Extended Bose–Hubbard model on the sodalite net at fixed chemical potential: moment bootstrap

Each site of the infinite sodalite net (the corners and edges of space-filling truncated octahedra) holds any number of bosons, n = b†b. A site has 4 neighbours.
H = −Σ_⟨ij⟩ (b_i†b_j + h.c.) + 2 Σ_⟨ij⟩ n_i n_j + 5 Σ n_i(n_i − 1) − 10 Σ n_i.
Bound e, the lowest energy per site over all particle numbers.

Bounds and proved ranges are rounded outwards (lower ends down, upper ends up). Gaps come from the rounded bounds.

For a first lower bound, dropping (b_i − b_j)†(b_i − b_j) ≥ 0 and n_i n_j ≥ 0 from every bond leaves 5n(n − 1) − 14n on each site. For n = 0, 1, 2, … this convex function starts 0, −14, −18, −12, 4, so e ≥ −18.

Trial states give the upper bounds −7.14 from a mean-field product with ⟨n⟩ = 0.96 and |⟨b⟩| = 0.83; −7.32 from a product of clusters of 4 sites.

The bootstrap works with the moments of a large periodic lattice's ground state, which stays a ground state when averaged over the space group, complex conjugation and the global phase. Let 1 be a neighbour of site 0, and average over the choices. Then
e = −10⟨n⟩ + 5⟨b†²b²⟩ − 4⟨b₀†b₁⟩ + 4⟨n₀n₁⟩.
Minimizing this under constraints that the ground state obeys gives a lower bound. For any operators O, the matrix ⟨O†O′⟩ is positive (positivity), and ⟨[H, O]⟩ = 0 (stationarity). As no O can lower the energy, the matrix G(O, O′) = ½⟨O†[H, O′] + O′†[H, O]⟩ is positive too (stability). For example,
G(b, b) = 10⟨n⟩ − 10⟨b†²b²⟩ + 4⟨b₀†b₁⟩ − 8⟨n₀n₁⟩
G(b†, b†) = −10 + 18⟨n⟩ + 10⟨b†²b²⟩ − 4⟨b₀†b₁⟩ + 8⟨n₀n₁⟩
G(n, n) = 4⟨b₀†b₁⟩
G(b², b²) = 10⟨b†²b²⟩ − 20⟨b†³b³⟩ + 8⟨b₀†²b₀b₁⟩ − 16⟨b₀†²b₁†b₀²b₁⟩
G(b†b², b†b²) = −20⟨b†³b³⟩ − 10⟨b†⁴b⁴⟩ + 8⟨b₀†²b₀b₁⟩ − 8⟨b₀†²b₁†b₀²b₁⟩ + 4⟨b₀†³b₀²b₁⟩ − 8⟨b₀†³b₁†b₀³b₁⟩
G(b†², b†²) = −20 + 112⟨n⟩ + 110⟨b†²b²⟩ + 20⟨b†³b³⟩ − 16⟨b₀†b₁⟩ + 64⟨n₀n₁⟩ − 8⟨b₀†²b₀b₁⟩ + 16⟨b₀†²b₁†b₀²b₁⟩
G(b, b†b²) = −10⟨b†³b³⟩ + 4⟨b₀†²b₀b₁⟩ − 8⟨b₀†²b₁†b₀²b₁⟩

The first rung is positivity for the operators 1, b₀², b₀³, and b, b† and n on site 0 and its 4 neighbours. Later rungs add stationarity and stability, which grow with the moments in use, and these groups of operators with their adjoints (not counting any that the first rung has):
hops (8 operators): b_i†b_j, n_j on bonds at site 0
far (20 operators): b within two steps
two-step (32 operators): b_i†b_k for two-step paths that contain site 0
cubics (42 operators): b_i, n_i b_i, n_i b_j, b_i†b_j² on the hops' bonds
pairs (17 operators): b_i², b_i b_j there
quartics (25 operators): b_i†²b_i², b_i†²b_i b_j, n_i n_j there
integers: ⟨O†(n₀ − m)(n₀ − m − 1)O′⟩ is positive, for m = 0…3 and O of degree 2 or less
Each dual certificate is checked in interval arithmetic. Its residual is controlled by a priori bounds ⟨b†ᵏbᵏ⟩ ≤ 2.4, 3.4, 3.5, 2.4, … for k = 1, 2, …, which follow from G(bᵏ, bᵏ) ≥ 0.

Each row keeps the earlier constraints. Where there was a choice, the first column shows the gap that each candidate would leave, and the best was taken. Gaps to −7.32 are relative to the size of the best trial state's hopping energy, which is 2.87.
gap if added | added | moments | largest matrix | e ≥ | gap | seconds (other candidates excluded)
– | first rung | 9 | 6 | −10.03 | 94% | 0.02
– | stationarity and stability | 23 | 6 | −10.03 | 94% | 0.03
hops 30%, far 94%, two-step 53%, cubics 50%, pairs 94%, quartics 94%, integers 93% | hops | 69 | 14 | −8.18 | 30% | 0.05
far 30%, two-step 25%, cubics 24%, pairs 25%, quartics 23%, integers 30% | quartics | 159 | 39 | −7.99 | 23% | 0.1
far 23%, two-step 20%, cubics 21%, pairs 22%, integers 22% | two-step | 227 | 71 | −7.89 | 20% | 0.2
far 20%, cubics 17%, pairs 18%, integers 18% | cubics | 477 | 71 | −7.80 | 17% | 0.7
far 16%, pairs 16%, integers 17% | far | 709 | 71 | −7.78 | 16% | 2
pairs 16%, integers 16% | integers | 719 | 71 | −7.77 | 16% | 3
– | pairs | 719 | 71 | −7.77 | 16% | 2
The last rung has 48 stationarity equations. Its gap is 21% without stability, 20% without hops, 18% without quartics, 17% without cubics, 17% without two-step and still 16% without any one of far, stationarity, integers or pairs.

Some optimal moments of the first and last rungs follow. They are uncertified, and quantities at an optimum use their unrounded values. Extremizing a moment on the last rung, with the energy held below the best trial state's, proves a range for it. A dash marks a first-rung moment that isn't in e.
moment | first rung | last rung | proved range
⟨n⟩ | 1.06 | 0.98 | 0.81 to 1.10
⟨b†²b²⟩ | 0.06 | 0.35 | 0.13 to 0.66
⟨b₀†b₁⟩ | 1.06 | 0.76 | 0.45 to 0.88
⟨n₀n₁⟩ | 1.11 | 0.83 | 0.43 to 1.11
⟨b†³b³⟩ | – | 0.05 | −0.01 to 0.11
At the last optimum, G(b, b†b²)² ≤ G(b, b) G(b†b², b†b²) reads 0.303² ≤ 2.72 × 1.13. The bounds leave open whether the density is exactly 1. In all, −7.77 ≤ e ≤ −7.32. Fitted to the last rung's moments, the operator A ≈ b₀ + 0.89n₀b₀ − 0.62 Σ_j b_j + 0.13n₀ Σ_j b_j + 0.22 Σ_j n_j b_j has ⟨A†A⟩ = 0.037 before rounding, against 0.98 for its first term alone, so its square is a nearly tight constraint.

With stationarity, stability, hops, quartics and two-step added, at other chemical potentials:
coefficient of Σ n | e ≥ | trial state's e | ⟨n⟩
−5 | −3.76 | −3.23 | 0.46 to 0.84
−15/2 | −5.65 | −5.09 | 0.60 to 0.98
−25/2 | −10.48 | −9.89 | 0.90 to 1.26
−15 | −13.44 | −12.82 | 1.04 to 1.40